Free energy of the three-state Potts antiferromagnet in a field on the cubic net of linked octahedra

The infinite cubic net of linked octahedra has sites A to F in each cell (x,y,z). The bonds are A–B, A–C, A–D, A–E, A–F(0,0,−1), B–C, B–D, B–E(0,−1,0), B–F, C–D(−1,0,0), C–E, C–F, D–E, D–F, E–F and their translates, where a bare letter means cell 0. Each site has a colour a, b or c. δᵢⱼ is 1 for equal colours, uᵢ is 1 for colour a, and both are otherwise 0. The Boltzmann weight has a factor (2/3)^δᵢⱼ for each bond and (4/3)^uᵢ for each site. Z sums these weights on a box of N sites with free boundaries. Bound p = lim (ln Z)/N, which is −βf per site.

Bounds are rounded outwards (lower ones down, upper ones up). Gaps and percentages come from the printed numbers.

Give the states a, b, c independent probabilities (3/8, 5/16, 5/16) on every site. By Gibbs–Bogoliubov, p is at least any state's entropy plus its mean log weight, here 1.0948 + 0.8398 ln(2/3) + (3/8) ln(4/3), so p ≥ 0.8621.

Order the sites by z, then y, then x, then letter, and write the weight as a product of one factor W per site, which depends on that site and on a few earlier ones, its shield. Summing over the last site turns its W into a number R(shield), and so on backwards, so each site multiplies Z by between min R and max R. Moving a positive factor from some sites in one W to their translates in another leaves p unchanged, and can make R more even. Each site is numbered 0, and its shield 1, 2, … is the first k of its list, but always includes those before the semicolon, with which it interacts.
A: F(0,0,−1); D(−1,0,0), E(0,−1,0), F(0,1,−1), F(1,0,−1), E(1,−1,0)
B: A, E(0,−1,0); D(−1,0,0), E(1,−1,0), F(1,0,−1), F(0,1,−1)
C: B, A, D(−1,0,0); F(0,1,−1), E(1,−1,0), F(1,0,−1)
D: B, A; C, E(1,−1,0), F(1,0,−1), F(0,1,−1)
E: D, C, A; B, F(0,1,−1), F(1,1,−1)
F: E, D, C, B; F(−1,0,0), F(0,−1,0)
Shield states are listed up to exchanging b and c.

With nothing moved, only the sites that interact with site 0 matter.
A: W = (2/3)^δ₀₁ · (4/3)^u₀, so R(a) = 8/9 + 2 = 26/9, R(b) = 4/3 + 2/3 + 1 = 3.
B: W = (2/3)^(δ₀₁ + δ₀₂) · (4/3)^u₀, so R(aa) = 16/27 + 2 = 70/27, R(ab) = R(ba) = 8/9 + 2/3 + 1 = 23/9, R(bb) = 4/3 + 4/9 + 1 = 25/9, R(bc) = 4/3 + 2×2/3 = 8/3.
C: W = (2/3)^(δ₀₁ + δ₀₂ + δ₀₃) · (4/3)^u₀, so R(aaa) = 32/81 + 2 = 194/81, R(aab) = R(aba) = R(baa) = 16/27 + 2/3 + 1 = 61/27, R(abb) = R(bab) = R(bba) = 8/9 + 4/9 + 1 = 7/3, R(abc) = R(bac) = R(bca) = 8/9 + 2×2/3 = 20/9, R(bbb) = 4/3 + 8/27 + 1 = 71/27, R(bbc) = R(bcb) = R(bcc) = 4/3 + 4/9 + 2/3 = 22/9.
D: W = (2/3)^(δ₀₁ + δ₀₂) · (4/3)^u₀, so R(aa) = 16/27 + 2 = 70/27, R(ab) = R(ba) = 8/9 + 2/3 + 1 = 23/9, R(bb) = 4/3 + 4/9 + 1 = 25/9, R(bc) = 4/3 + 2×2/3 = 8/3.
E: W = (2/3)^(δ₀₁ + δ₀₂ + δ₀₃) · (4/3)^u₀, so R(aaa) = 32/81 + 2 = 194/81, R(aab) = R(aba) = R(baa) = 16/27 + 2/3 + 1 = 61/27, R(abb) = R(bab) = R(bba) = 8/9 + 4/9 + 1 = 7/3, R(abc) = R(bac) = R(bca) = 8/9 + 2×2/3 = 20/9, R(bbb) = 4/3 + 8/27 + 1 = 71/27, R(bbc) = R(bcb) = R(bcc) = 4/3 + 4/9 + 2/3 = 22/9.
F: W = (2/3)^(δ₀₁ + δ₀₂ + δ₀₃ + δ₀₄) · (4/3)^u₀. The 41 sums run from R(aabc) = 16/27 + 2×2/3 = 52/27 to R(bbbb) = 4/3 + 16/81 + 1 = 205/81.
Hence 26/9 × 23/9 × 20/9 × 23/9 × 20/9 × 52/27 ≤ e^(6p) ≤ 3 × 25/9 × 71/27 × 25/9 × 71/27 × 205/81, and 0.864 ≤ p ≤ 1.001.

At k = 1, move factors from 1,2 of C to 0,1 of B; 1,3 of E to 0,2 of D; 2,4 of F to 0,1 of D; 1,3 of F to 0,2 of E; 1 of C to 0 of B; 1 of E to 0 of D; 4 of F to 0 of B and 3 of F to 0 of C.
A: W = (2/3)^δ₀₁ · (4/3)^u₀, so R(a) = 8/9 + 2 = 26/9, R(b) = 4/3 + 2/3 + 1 = 3.
B: W = (2/3)^(δ₀₁ + δ₀₂) · (4/3)^u₀ · (19/18)^δ₀₁ · (14/15)^u₀ · (19/20)^u₀, so R(aa) = 0.555 + 2 = 2.555, R(ab) = 0.832 + 0.667 + 1 = 2.499, R(ba) = 0.788 + 0.704 + 1 = 2.492, R(bb) = 1.182 + 0.469 + 1 = 2.651, R(bc) = 1.182 + 0.704 + 0.667 = 2.553.
C: W = (2/3)^(δ₀₁ + δ₀₂ + δ₀₃) · (4/3)^u₀ · (18/19)^δ₁₂ · (15/14)^u₁ · (19/20)^u₀, so R(aaa) = 962/399, R(aab) = 43/19, R(aba) = 43/18, R(abb) = 19/21 + 10/21 + 15/14 = 103/42, R(abc) = 7/3, R(baa) = 301/135, R(bab) = 103/45, R(bac) = R(bca) = 98/45, R(bba) = 4/5 + 8/19 + 18/19 = 206/95, R(bbb) = 692/285, R(bbc) = 214/95, R(bcb) = R(bcc) = 107/45.
D: W = (2/3)^(δ₀₁ + δ₀₂) · (4/3)^u₀ · (15/14)^(δ₀₁ + δ₀₂) · (17/18)^u₀, so R(aa) = 0.642 + 2 = 2.642, R(ab) = R(ba) = 0.8995 + 0.7143 + 1 ≈ 2.614, R(bb) = 1.259 + 0.510 + 1 = 2.769, R(bc) = 1.2593 + 2×0.7143 ≈ 2.688.
E: W = (2/3)^(δ₀₁ + δ₀₂ + δ₀₃) · (4/3)^u₀ · (14/15)^(−δ₀₂ + δ₁₃) · (18/17)^u₁, so R(aaa) = 1832/765, R(aab) = 290/119, R(aba) = 1744/765, R(abb) = 16/17 + 60/119 + 18/17 = 298/119, R(abc) = 286/119, R(baa) = 145/63, R(bab) = 8/9 + 56/135 + 14/15 = 302/135, R(bac) = 16/7, R(bba) = 149/63, R(bbb) = 334/135, R(bbc) = R(bcc) = 52/21, R(bca) = 143/63, R(bcb) = 314/135.
F: W = (2/3)^(δ₀₁ + δ₀₂ + δ₀₃ + δ₀₄) · (4/3)^u₀ · (14/15)^(δ₁₃ + δ₂₄) · (20/19)^(u₃ + u₄). The 41 sums run from R(abcb) = 0.830 + 0.415 + 0.622 = 1.867 to R(bbaa) = 0.657 + 0.492 + 1.108 = 2.257.
Hence, rounding outwards, 26/9 × 2.491 × 206/95 × 2.613 × 302/135 × 1.866 ≤ e^(6p) ≤ 3 × 2.652 × 103/42 × 2.770 × 298/119 × 2.258, and 0.856 ≤ p ≤ 0.954.

Next, arbitrary moved factors are optimized for each side separately, the lower one by a local search. The upper bound is then the Markov entropy decomposition, which replaces the entropy per site by that of a site given its shield. Gaps are relative to Δ = p − 0.8566, the gain over uniformly random states, which is 0.0446 at the midpoint of the best bounds.
k | shield states | p ≥ | p ≤ | gap/Δ | time
1 | 81 | 0.885 | 0.923 | 85% | 0.2 s
2 | 84 | 0.887 | 0.923 | 81% | 0.3 s
3 | 111 | 0.896 | 0.907 | 25% | 0.3 s
4 | 246 | 0.9005 | 0.9018 | 2.9% | 0.3 s
5 | 732 | 0.90106 | 0.90130 | 0.54% | 0.8 s
6 | 2,190 | 0.901156 | 0.901193 | 0.083% | 8 s

The Bethe approximation, 0.9054, lies 9.4% of Δ above the best upper bound. At k = 4, the upper bound is 1.001 with nothing moved, 0.9710 with one-site factors, 0.9038 with pairs and 0.9018 with triples, as with all factors.

The local distribution that attains the k = 6 upper bound has, uncertified, ⟨δᵢⱼ⟩ = 0.263 and ⟨uᵢ⟩ = 0.371, against 0.336 and 0.375 in the product state. With the weight (4/3)^(uᵢ) changed to w^(uᵢ), the bounds on p are these.
w | product state ≥ | k = 4 ≥ | k = 4 ≤
11/10 | 0.793 | 0.8316 | 0.8329
6/5 | 0.823 | 0.8621 | 0.8635
5/4 | 0.838 | 0.8768 | 0.8782
4/3 | 0.862 | 0.9005 | 0.9018
3/2 | 0.906 | 0.9451 | 0.9464
5/3 | 0.948 | 0.9866 | 0.9879
5/2 | 1.123 | 1.1601 | 1.1613